Bounding an observable with 2-RDM conditions: two S–H σ bonds and one lone pair of the sulfonium ion with its S–H4 bond stretched to 1.50 Å

The sulfonium ion (H₃S⁺, SMILES [SH3+]), with its S–H4 bond stretched from 1.36 to 1.50 Å. Bond lengths in Å: S–H3 1.36. We keep 6 electrons in 5 localized RHF/6-31G orbitals, and freeze the other 12. Filled in the mean field: 1 = σ(S–H3), 2 = sp(S), 3 = σ(S–H4). Empty: 4 = σ*(S–H4), 5 = σ*(S–H3).

H = Σ h_pq E_pq + ½ Σ (pq|rs)(E_pq E_rs − δ_qr E_ps), where E_pq = a_p†a_q + b_p†b_q, and a and b annihilate up and down electrons. Our bounds are for this finite model, defined by these rounded integrals, with h_pq = h_qp, (pq|rs) = (qp|rs) = (rs|pq) and all others zero. Repulsion integrals under 10 were replaced by their mean field. All energies are in millihartree.
h11 = −3082, h22 = −3001, h33 = −2956, h44 = −2284, h55 = −2287, h12 = −187, h13 = −150, h14 = −41, h15 = −233, h23 = −177, h24 = −80, h25 = −79, h34 = −270, h35 = −44, h45 = 36
(11|11) = 604, (11|22) = 387, (11|33) = 363, (11|44) = 335, (11|55) = 541, (22|22) = 605, (22|33) = 383, (22|44) = 361, (22|55) = 374, (33|33) = 558, (33|44) = 514, (33|55) = 340, (44|44) = 533, (44|55) = 314, (55|55) = 542
(12|12) = 28, (13|13) = 19, (14|14) = 15, (15|15) = 141, (23|23) = 31, (24|24) = 35, (25|25) = 38, (34|34) = 142, (35|35) = 15, (45|45) = 10
(11|12) = 32, (11|13) = 20, (11|14) = 10, (11|15) = −40, (11|25) = 51, (11|34) = 73, (11|35) = 23, (22|12) = 12, (22|14) = −13, (22|15) = 94, (22|23) = 10, (22|25) = −11, (22|34) = 99, (22|35) = −13, (22|45) = −17, (33|13) = 22, (33|14) = 23, (33|15) = 64, (33|23) = 34, (33|24) = 45, (33|34) = −29, (33|35) = 13, (44|13) = 11, (44|14) = 18, (44|15) = 55, (44|23) = 16, (44|24) = 33, (44|34) = −80, (55|12) = 13, (55|13) = 10, (55|15) = −78, (55|25) = 37, (55|34) = 64, (55|35) = 17
(12|15) = 13, (12|24) = −11, (12|25) = 28, (13|14) = 15, (13|35) = 15, (13|45) = 12, (14|35) = 12, (14|45) = 11, (15|25) = −14, (15|34) = 27, (23|24) = 30, (23|25) = −12, (23|34) = 10, (24|25) = −12, (24|34) = −12, (35|45) = 11

We want two-sided bounds on A = d1, the probability that σ(S–H3) is doubly occupied, in the lowest singlet. Which conditions matter for it? The variational 2-RDM (two-electron reduced density matrix) lower bound, or bootstrap, is a semidefinite program. Its unknowns are the one- and two-body moments (expectation values), and it minimizes ⟨H⟩ under conditions that the true state meets. The moments that it finds, the minimizer, need not be those of any state. They can be taken real, and averaged over spin rotations. We start with the sum rules ⟨N⟩ = 6, ⟨E_pq N⟩ = 6⟨E_pq⟩ and ⟨S²⟩ = 0, and with ⟨O†O⟩ ≥ 0 for every O that removes two electrons (the P condition), adds two (Q) or moves one (G). To bound A, we minimize ⟨A⟩ or ⟨−A⟩ instead, with the ceiling ⟨H⟩ ≤ −11973.99, which is just above the energy of the trial state. At each step we try further conditions, going on to larger ones, up to a limit, if none gains much. We shortlist them by their results, and from that list keep the cheapest that narrows the range at least half as much as the best. Tables also give the gain in the energy bound.

For orbital 1, say, α1 = a1†a1, β1 = b1†b1, α1′ = 1 − α1, n1 = E11, m1 = 2 − n1, S1 is its spin, and z1, s1 and d1 project on zero, single and double occupation. A configuration lists the number of electrons in each orbital. We compare with a trial state, here the lowest singlet eigenvector, at −11973.992. Its main configurations, with their weights rounded down, are 22200 96.5%, 22020 1.6%, 02202 1.0%, 21120 0.14%, 12111 0.12%, 11202 0.11%. Numbers are computed in floating point unless they are called proved. Proved bounds are rounded outwards. Unproved energies and gains can be off by 1 in their last digit, as we round them so that they add up. Working uses the printed numbers, an expectation value given without working uses the unrounded moments, and a 0 may be a small number rounded.

The trial state has ⟨A⟩ = 0.98596. Adding λA to H, made Hermitian, would change its energy by λ⟨A⟩ − ½χλ² to second order, with χ = 0.023 per hartree. So actual states with a small extra energy g can shift ⟨A⟩ by about √(2χg). P, Q and G bound the energy by −11975.561, which is g = 1.571 below the ceiling, and that suggests a range of ±0.00850. Diagonalizing H + λA for all λ shows that actual singlet states within that g shift it by −0.00984 and +0.00720 at most.

Step 1. The range is 0.97590 to 0.99281, a width of 0.01691. We always look at the end that is further from the trial state's value. Here that is the lower end, the minimizer of ⟨A⟩. We show a few of the moments, rounded, in units of 10⁻⁴. We mostly pick ones that differ a lot from the trial state's, or that A or a test below depends on.
moment | meaning | trial state | minimizer
d1 | σ(S–H3) doubly occupied | 9860 | 9759
m1 | holes in σ(S–H3) | 253 | 431
n5 | electrons in σ*(S–H3) | 281 | 470
m1n5 | holes in σ(S–H3) times electrons in σ*(S–H3) | 486 | 832
E51² | a pair from σ(S–H3) to σ*(S–H3) | −2099 | −2699
E31E54 | electrons from σ(S–H3) to σ(S–H4) and from σ*(S–H4) to σ*(S–H3) | −167 | −307
E41E43 | electrons from σ(S–H3) to σ*(S–H4) and from σ(S–H4) to σ*(S–H4) | 183 | 240
Against the trial state, the minimizer changes the terms of H that move no electrons by +15.04. Among the others, it saves most on moving a pair from σ(S–H3) to σ*(S–H3) (−8.46).
With K = n4 + n5 electrons excited, ⟨K(K − 1)⟩/⟨K⟩ would be 1 for double excitations alone. It is 1.02 in the trial state and 1.20 in the minimizer, whose excitations come in larger bunches.

In the first two steps we search separately for broken equations ⟨[H, E_pq]⟩ = 0, and may reserve a numbered test for one of them, even if other kinds of test promise more. To find the other numbered tests, we scan thousands of simple inequalities at the minimizer, and pick a few that it breaks, favouring short ones with a large estimated gain. For contrast, we sometimes add one that it meets.

(1) An eigenstate's energy doesn't change to first order when σ(S–H4) is rotated into σ(S–H3), so ⟨[H, E13]⟩ = 0. We write out the commutator's largest terms, with the moments as plain numbers, and add the others last.
⟨[H, E13]⟩ = ⟨−108 m1 + 108 m3 − 127 E41E43 + 126 E51E53 − 179 E31n4 + 201 E31n5 + 133 E21 + …⟩ = −108(0.0431) + 108(0.0401) − 127(0.024) + 126(0.0185) − 179(0.0089) + 201(0.007) + 133(0.0106) + (−1.43) ≈ −1.25, which is impossible.

Erdahl's T2 condition is ⟨O†O + OO†⟩ ≥ 0 for any sum O of products of a creator followed by two annihilators. The three-body terms cancel.
(2) This tests the amplitude for moving two electrons from σ(S–H3) and σ*(S–H4) to σ(S–H4) and σ*(S–H3) with the T2 operators u = E13a4, v = E54a4 and w = E31a4, writing (u,v) for ⟨u†v + vu†⟩.
(u,u) = ⟨m3 − ½ m1m3 + ½ m1n4 − ½ m3n4 − 2 S1·S3⟩ = 401 − ½(90) + ½(104) − ½(788) − 2(−15) = 44
(v,v) = ⟨½ n5 + d4 − ½ n4n5⟩ = ½(470) + 209 − ½(113) = 387.5
(w,w) = ⟨m1 − ½ m1m3 − ½ m1n4 + ½ m3n4 − 2 S1·S3⟩ = 431 − ½(90) − ½(104) + ½(788) − 2(−15) = 758
(u,v) = ⟨½ E31E54⟩ = ½(−307) = −153.5
(u,w) = ⟨E31²⟩ = 89
(v,w) = ⟨½ E13E54⟩ = ½(−13) = −6.5
For O = 8u + 3v − w, (O,O) = 64(44) + 9(387.5) + 758 + 48(−153.5) − 16(89) − 6(−6.5) = −1691.5, which is impossible. The trial state gives 1148.

T1 is like T2, but for products of three annihilators.
(3) This tests the amplitude for moving a pair from σ(S–H3) to sp(S) with the T1 operators u = a1b1a5, v = a1a5b5 and w = a2b2a5.
(u,u) = ⟨α1β1α5 + α1′β1′α5′⟩ = ⟨½ n5 + z1 − ½ m1n5⟩ = ½(470) + 190 − ½(832) = 9
(v,v) = ⟨α1α5β5 + α1′α5′β5′⟩ = ⟨½ m1 + d5 − ½ m1n5⟩ = ½(431) + 226 − ½(832) = 25.5
(w,w) = ⟨α2β2α5 + α2′β2′α5′⟩ = ⟨½ n5 + z2 − ½ m2n5⟩ = ½(470) + 22 − ½(105) = 204.5
(u,v) = ⟨b5†b1α1′ − b5†b1α5⟩ = ⟨−½ E51n5 + ½ E51m1⟩ = −½(43) + ½(29) = −7
(u,w) = ⟨a2†b2†b1a1⟩ = ⟨½ E21²⟩ = ½(100) = 50
(v,w) = ⟨−a1†b5†b2a2⟩ = ⟨−½ E12E52⟩ = −½(−8) = 4
For O = 4u + v − w, (O,O) = 16(9) + 25.5 + 204.5 + 8(−7) − 8(50) − 2(4) = −90, which is impossible. The trial state gives 44.

Three sets in braces give the orbitals for each of O's three factors. Doublet or quartet limits O to that spin. We can ask that a few orbitals have a positive reduced density matrix, with only the electron numbers and spins that the other orbitals can complete. Its higher moments are new unknowns, shared with any other condition on those orbitals. A triangle inequality says that the probabilities of an occupation pattern on three spin orbitals and of its opposite have a nonnegative sum. The Brillouin conditions are ⟨[H, E_pq]⟩ = 0, which holds in any eigenstate.
A condition's cost is its number of Lagrange multipliers: one for an equation or inequality, and r(r + 1)/2 for each spin block with r rows, which makes 1000 for P, Q and G.
To search for good orbitals for a type of condition, we estimate the gains of many choices for the end that we look at, solve with up to three of the most promising, and list the best for that end. Other candidates may just take the orbitals of a numbered test. In all we solve with 11 conditions, and list 9.
condition | cost | energy gain | least ⟨A⟩ | greatest ⟨A⟩ | width
(1) alone | 1 | 0.000 | 0.97596 | 0.99278 | 0.01682
(3) alone | 1 | 0.052 | 0.97626 | 0.99281 | 0.01655
(2) with any coefficients | 6 | 0.281 | 0.97664 | 0.99235 | 0.01571
Brillouin conditions | 10 | 0.000 | 0.97607 | 0.99273 | 0.01666
quartet T1 | 55 | 0.000 | 0.97590 | 0.99281 | 0.01691
density matrix of {1,3,4} | 91 | 0.287 | 0.97699 | 0.99236 | 0.01537
(2) for every choice of orbitals | 120 | 0.347 | 0.97663 | 0.99221 | 0.01558
quartet T2 on {1,3,4}†{1,3,5}{3,4,5} | 171 | 0.639 | 0.97818 | 0.99149 | 0.01331
all triangle inequalities | 240 | 0.000 | 0.97591 | 0.99281 | 0.01690
The Brillouin conditions close 0% of the energy gap, and 1% of the range. We keep quartet T2 on {1,3,4}†{1,3,5}{3,4,5}.

Step 2. We look at the lower end, the minimizer of ⟨A⟩. The unit is now 10⁻⁵.
moment | meaning | trial state | minimizer
d1 | σ(S–H3) doubly occupied | 98596 | 97818
m1 | holes in σ(S–H3) | 2530 | 3843
n5 | electrons in σ*(S–H3) | 2813 | 4211
E51² | a pair from σ(S–H3) to σ*(S–H3) | −20986 | −25315
E41E53 | electrons from σ(S–H3) to σ*(S–H4) and from σ(S–H4) to σ*(S–H3) | −2496 | −4921

(4) The spin of σ*(S–H4) can couple to σ*(S–H3) only while that holds one electron, and S4·S5 is −¾ in a singlet and ¼ in a triplet. So S4·S5 ≥ −¾ s5.
⟨¾ s5 + S4·S5⟩ = ¾(274) + (−198) = 7.5, so it holds. The trial state gives 22.7.

Braces limit O to some orbitals.
We solve with 10 conditions, and list 6.
condition | cost | energy gain | least ⟨A⟩ | greatest ⟨A⟩ | width
(4) alone | 1 | 0.000 | 0.97818 | 0.99149 | 0.01331
Brillouin conditions | 10 | 0.008 | 0.97837 | 0.99139 | 0.01302
T2 on {1,2,4,5}†{5}{1,3} | 172 | 0.054 | 0.97849 | 0.99138 | 0.01289
T1 on {1,2,3,4} | 220 | 0.153 | 0.97914 | 0.99113 | 0.01199
all triangle inequalities | 240 | 0.000 | 0.97818 | 0.99149 | 0.01331
density matrices of {1,2,5}, {2,3,4} and {2,4,5} | 273 | 0.243 | 0.97938 | 0.99080 | 0.01142
We keep T1 on {1,2,3,4}.

Step 3. We look at the lower end, the minimizer of ⟨A⟩. The unit is now 10⁻⁴.
moment | meaning | trial state | minimizer
d1 | σ(S–H3) doubly occupied | 9860 | 9791
d5 | σ*(S–H3) doubly occupied | 132 | 192
m1 | holes in σ(S–H3) | 253 | 370
n5 | electrons in σ*(S–H3) | 281 | 408
E51² | a pair from σ(S–H3) to σ*(S–H3) | −2099 | −2503

(5) This tests the amplitude for moving two electrons from σ(S–H3) and σ*(S–H4) to σ(S–H4) and σ*(S–H3) with the T2 operators u = b5†a1a5, v = b2†a1a5 and w = b4†a3a5.
(u,u) = ⟨α1α5β5′ + α1′α5′β5⟩ = ⟨½ n5 − d5 + ⅔ S1·S5⟩ = 10
(v,v) = ⟨α1β2′α5 + α1′β2α5′⟩ = ⟨½ m1 − ¼ m1m2 − ¼ m1n5 + ¼ m2n5 + ⅓ S1·S2 + ⅓ S1·S5 + ⅓ S2·S5⟩ = 15
(w,w) = ⟨α3β4′α5 + α3′β4α5′⟩ = ⟨½ n5 + ¼ m3n4 − ¼ m3n5 − ¼ n4n5 + ⅓ S3·S4 + ⅓ S3·S5 + ⅓ S4·S5⟩ = 351
(u,v) = ⟨b5†b2α1′ − b5†b2α5⟩ = ⟨−½ E52n5 + ⅓ E52m1 − ⅙ E51E12⟩ = 4
(u,w) = ⟨−a3†b5†b4a1⟩ = ⟨−⅓ E31E54 − ⅙ E51E34⟩ = 62
(v,w) = ⟨−a1†b4†b2a3⟩ = ⟨−⅙ E12E43 − ⅓ E42E13⟩ = −7
For O = 11u − 3v − 2w, (O,O) = 121(10) + 9(15) + 4(351) − 66(4) − 44(62) + 12(−7) = −327, which is impossible. The trial state gives 400.

We solve with 11 conditions, and list 6.
condition | cost | energy gain | least ⟨A⟩ | greatest ⟨A⟩ | width
(5) alone | 1 | 0.029 | 0.97931 | 0.99110 | 0.01179
Brillouin conditions | 10 | 0.005 | 0.97927 | 0.99105 | 0.01178
T1 on {1,2,5} | 37 | 0.048 | 0.97935 | 0.99098 | 0.01163
doublet T2 on {1,5}†{2,5}{3,4} | 136 | 0.045 | 0.97936 | 0.99104 | 0.01168
density matrices of {1,2,5}, {1,4,5} and {3,4,5} | 273 | 0.207 | 0.98017 | 0.99046 | 0.01029
quartet T2 on {1,2,3,4,5}†{1,4,5}{3,4,5} | 465 | 0.427 | 0.98144 | 0.98955 | 0.00811
We keep quartet T2 on {1,2,3,4,5}†{1,4,5}{3,4,5}.

Step 4. We look at the lower end, the minimizer of ⟨A⟩.
moment | meaning | trial state | minimizer
d1 | σ(S–H3) doubly occupied | 9860 | 9814
m1 | holes in σ(S–H3) | 253 | 331
n5 | electrons in σ*(S–H3) | 281 | 368
E51² | a pair from σ(S–H3) to σ*(S–H3) | −2099 | −2375
E41E53 | electrons from σ(S–H3) to σ*(S–H4) and from σ(S–H4) to σ*(S–H3) | −250 | −336

T2′ extends T2 by letting each of its two squares add its own single annihilators, on any of the same orbitals, to O. The stability condition is ⟨[O†, [H, O]]⟩ ≥ 0 for every combination O of the E_pq, which keeps N and S and so can't lower the energy.
We solve with 10 conditions, and list 7.
condition | cost | energy gain | least ⟨A⟩ | greatest ⟨A⟩ | width
Brillouin conditions | 10 | 0.004 | 0.98152 | 0.98949 | 0.00797
quartet T1 | 55 | 0.000 | 0.98144 | 0.98955 | 0.00811
all triangle inequalities | 240 | 0.000 | 0.98144 | 0.98955 | 0.00811
quartet T2 on {1,2,3,4} | 300 | 0.036 | 0.98169 | 0.98940 | 0.00771
stability condition | 325 | 0.000 | 0.98144 | 0.98955 | 0.00811
T2′ on {1,2}†{1,2,4}{1,3,4} | 744 | 0.013 | 0.98152 | 0.98950 | 0.00798
all of T1 | 875 | 0.215 | 0.98319 | 0.98825 | 0.00506
We keep all of T1.

For comparison, we add whole conditions to P, Q and G in place of ours.
condition | cost | energy gap | width | width with the Brillouin conditions too
all of T1 | 875 | 0.207 | 0.00630 | 0.00622
all of T2′ | 10455 | 0.004 | 0.00108 | 0.00107

For the conditions that we kept, the Lagrange multipliers write A and −A as constants plus terms with nonnegative expectation values (sum-of-squares certificates, too long to print). Rounding them and the trial state, checking in exact arithmetic and rounding the result outwards proves 0.98319 ≤ ⟨A⟩ ≤ 0.98825.